Cluster expansion of a lattice gas on the square-kagome lattice: how to share the energy among clusters

The infinite square-kagome lattice has sites (−1,−1), (1,−1), (−1,1), (1,1) of type A and (3,0), (0,3) of type B, repeated with periods (6,0) and (0,6), with metric R² = x² + y². Each site has an occupation n = 0 or 1, and H = Σ V nᵢnⱼ + Σ W nᵢnⱼnₖ + Σ Y nᵢnⱼnₖnₗ − Σ μ nᵢ, counting each pair once, with couplings labelled by symmetry class. W acts on every image of the triangle (1,−1), (3,0), (1,1) (2/3 per site). Y acts on every image of the square (−1,−1), (1,−1), (−1,1), (1,1) (1/6 per site).

class | R² | example | pairs per site
1 | 4 | (−1,1) to (1,1), A–A | 2/3
2 | 5 | (1,1) to (3,0), A–B | 4/3
3 | 8 | (−1,−1) to (1,1), A–A | 1/3

Bound the ground-state energy per site, E₀, for (V₁, V₂, V₃, W, Y, μ) = (3, 3, 1, 1, −1, 7), (8, 7, 1, −1, 1, 15) and (4, 3, 1, −1, −1, 5).

With spatial averages θ = ⟨n⟩, P = ⟨nᵢnⱼ⟩, T = ⟨nᵢnⱼnₖ⟩ and U = ⟨nᵢnⱼnₖnₗ⟩, the energy per site is E = (2/3)V₁P₁ + (4/3)V₂P₂ + (1/3)V₃P₃ + (2/3)WT + (1/6)YU − (2/3)μθ_A − (1/3)μθ_B. If a cluster's energy ε averages to E over its symmetry images, then E₀ ≥ min ε. Equal shares divide each coefficient by the number of such terms in the cluster. Optimized shares, from a linear program, move weight between terms that are congruent under the lattice's symmetries. Consistent marginals also allow differences of congruent products that are not in H, which average to zero too. Every bound is checked exactly on all states. The clusters need not be nested, and a site's letter also stands for its value.

sites | cluster | terms in θ_A, θ_B, P₁, P₂, P₃, T, U | states up to symmetry
6 | a (−1,−1), b (1,−1), c (−3,0), d (3,0), e (−1,1), f (1,1) | 4, 2, 4, 4, 2, 2, 1 | 24
8 | a (0,−3), b (−1,−1), c (1,−1), d (−3,0), e (3,0), f (−1,1), g (1,1), k (0,3) | 4, 4, 4, 8, 2, 4, 1 | 51
9 | a (−1,−1), b (1,−1), c (5,−1), d (7,−1), e (3,0), f (−1,1), g (1,1), k (5,1), l (7,1) | 8, 1, 8, 4, 4, 2, 2 | 152
12 | a (0,−3), b (6,−3), c (−1,−1), d (1,−1), e (5,−1), f (7,−1), g (−1,1), k (1,1), l (5,1), m (7,1), o (0,3), p (6,3) | 8, 4, 8, 8, 4, 4, 2 | 1072

The 6-site cluster can be checked by hand. The table below lists its states up to symmetry, with their sums of the terms in θ_A, θ_B, P₁, P₂, P₃, T, U, and their energies.
For (3, 3, 1, 1, −1, 7), equal shares for (θ_A, θ_B, P₁, P₂, P₃, T, U) are (−7/6, −7/6, 1/2, 1, 1/6, 1/3, −1/6), which gives ε₁ ≥ −3. Adding −(5/12)(ab + ef) + (5/12)(ae + bf), which averages to 0, gives ε₁′ ≥ −31/12.
For (8, 7, 1, −1, 1, 15), equal shares are (−5/2, −5/2, 4/3, 7/3, 1/6, −1/3, 1/6), which gives ε₂ ≥ −37/6. Adding −(ab + ef) + (ae + bf), which averages to 0, gives ε₂′ ≥ −31/6.
For (4, 3, 1, −1, −1, 5), equal shares are (−5/6, −5/6, 2/3, 1, 1/6, −1/3, −1/6), which gives ε₃ ≥ −11/6. Adding −(1/6)(ab + ef) + (1/6)(ae + bf), which averages to 0, gives ε₃′ ≥ −5/3.

abcdef | sums of its terms | 6ε₁ | 12ε₁′ | 6ε₂ | 6ε₂′ | 6ε₃ | 6ε₃′
000000 | 0, 0, 0, 0, 0, 0, 0 | 0 | 0 | 0 | 0 | 0 | 0
000001 | 1, 0, 0, 0, 0, 0, 0 | −7 | −14 | −15 | −15 | −5 | −5
000011 | 2, 0, 1, 0, 0, 0, 0 | −11 | −27 | −22 | −28 | −6 | −7
000100 | 0, 1, 0, 0, 0, 0, 0 | −7 | −14 | −15 | −15 | −5 | −5
000101 | 1, 1, 0, 1, 0, 0, 0 | −8 | −16 | −16 | −16 | −4 | −4
000110 | 1, 1, 0, 0, 0, 0, 0 | −14 | −28 | −30 | −30 | −10 | −10
000111 | 2, 1, 1, 1, 0, 0, 0 | −12 | −29 | −23 | −29 | −5 | −6
001100 | 0, 2, 0, 0, 0, 0, 0 | −14 | −28 | −30 | −30 | −10 | −10
001101 | 1, 2, 0, 1, 0, 0, 0 | −15 | −30 | −31 | −31 | −9 | −9
001111 | 2, 2, 1, 2, 0, 0, 0 | −13 | −31 | −24 | −30 | −4 | −5
010001 | 2, 0, 1, 0, 0, 0, 0 | −11 | −17 | −22 | −16 | −6 | −5
010010 | 2, 0, 0, 0, 1, 0, 0 | −13 | −26 | −29 | −29 | −9 | −9
010011 | 3, 0, 2, 0, 1, 0, 0 | −14 | −28 | −28 | −28 | −6 | −6
010101 | 2, 1, 1, 2, 0, 1, 0 | −4 | −3 | −11 | −5 | −1 | 0
010110 | 2, 1, 0, 1, 1, 0, 0 | −14 | −28 | −30 | −30 | −8 | −8
010111 | 3, 1, 2, 2, 1, 1, 0 | −7 | −14 | −17 | −17 | −1 | −1
011001 | 2, 1, 1, 0, 0, 0, 0 | −18 | −31 | −37 | −31 | −11 | −10
011011 | 3, 1, 2, 1, 1, 0, 0 | −15 | −30 | −29 | −29 | −5 | −5
011101 | 2, 2, 1, 2, 0, 1, 0 | −11 | −17 | −26 | −20 | −6 | −5
011110 | 2, 2, 0, 2, 1, 0, 0 | −15 | −30 | −31 | −31 | −7 | −7
011111 | 3, 2, 2, 3, 1, 1, 0 | −8 | −16 | −18 | −18 | 0 | 0
110011 | 4, 0, 4, 0, 2, 0, 1 | −15 | −30 | −25 | −25 | −3 | −3
110111 | 4, 1, 4, 2, 2, 1, 1 | −8 | −16 | −14 | −14 | 2 | 2
111111 | 4, 2, 4, 4, 2, 2, 1 | −1 | −2 | −3 | −3 | 7 | 7

For (3, 3, 1, 1, −1, 7), take vacancies only at (1,−1), (−3,0), (1,1), (5,1), (−1,5), with periods (6,6), (6,−6) (12-site cell). Its moments (θ_A, θ_B, P₁, P₂, P₃, T, U) are (1/2, 3/4, 1/4, 1/4, 0, 0, 0), so E₀ ≤ −31/12. The table gives a lowest state of each cluster under equal shares, and its lower bounds. Gaps, in brackets, are relative to the ordering energy (a uniformly random configuration’s energy minus this one’s), −59/32 + 31/12 = 71/96. Consistent marginals gain nothing over optimized shares on these clusters. An entry “same” repeats the bound to its left.

sites | lowest state | equal | optimized
6 | 011001 | −3 (56%) | −31/12
8 | 01111001 | −31/12 | same
9 | 100111001 | −25/6 (214%) | −31/12
12 | 001111000011 | −3 (56%) | −31/12

So E₀ = −31/12. On 6 sites equal shares pick 011001, which, averaged over the cluster's symmetries, gives ⟨ae⟩ = 1/2 but ⟨ab⟩ = 0, although these are congruent.

For (8, 7, 1, −1, 1, 15), take particles only where x − y ≡ 2, 3 mod 6 (6-site cell). Its moments are (1/4, 1, 0, 1/4, 0, 0, 0), so E₀ ≤ −31/6. Gaps, in brackets, are relative to the ordering energy, −367/96 + 31/6 = 43/32. Consistent marginals gain nothing over optimized shares on these clusters.

sites | lowest state | equal | optimized
6 | 011001 | −37/6 (74%) | −31/6
8 | 10011011 | −31/6 | same
9 | 100111001 | −26/3 (260%) | −31/6
12 | 001111000011 | −37/6 (74%) | −31/6

So E₀ = −31/6.

For (4, 3, 1, −1, −1, 5), take vacancies on type A and particles on type B. Its moments are (0, 1, 0, 0, 0, 0, 0), so E₀ ≤ −5/3. Gaps, in brackets, are relative to the ordering energy, −27/32 + 5/3 = 79/96. Consistent marginals gain nothing over optimized shares on these clusters.

sites | lowest state | equal | optimized
6 | 011001 | −11/6 (20%) | −5/3
8 | 00110001 | −5/3 | same
9 | 100111001 | −8/3 (122%) | −5/3
12 | 001111000011 | −11/6 (20%) | −5/3

So E₀ = −5/3.

The linear programs for the two largest clusters took 0.05 s on 9 sites and 0.3 s on 12 sites.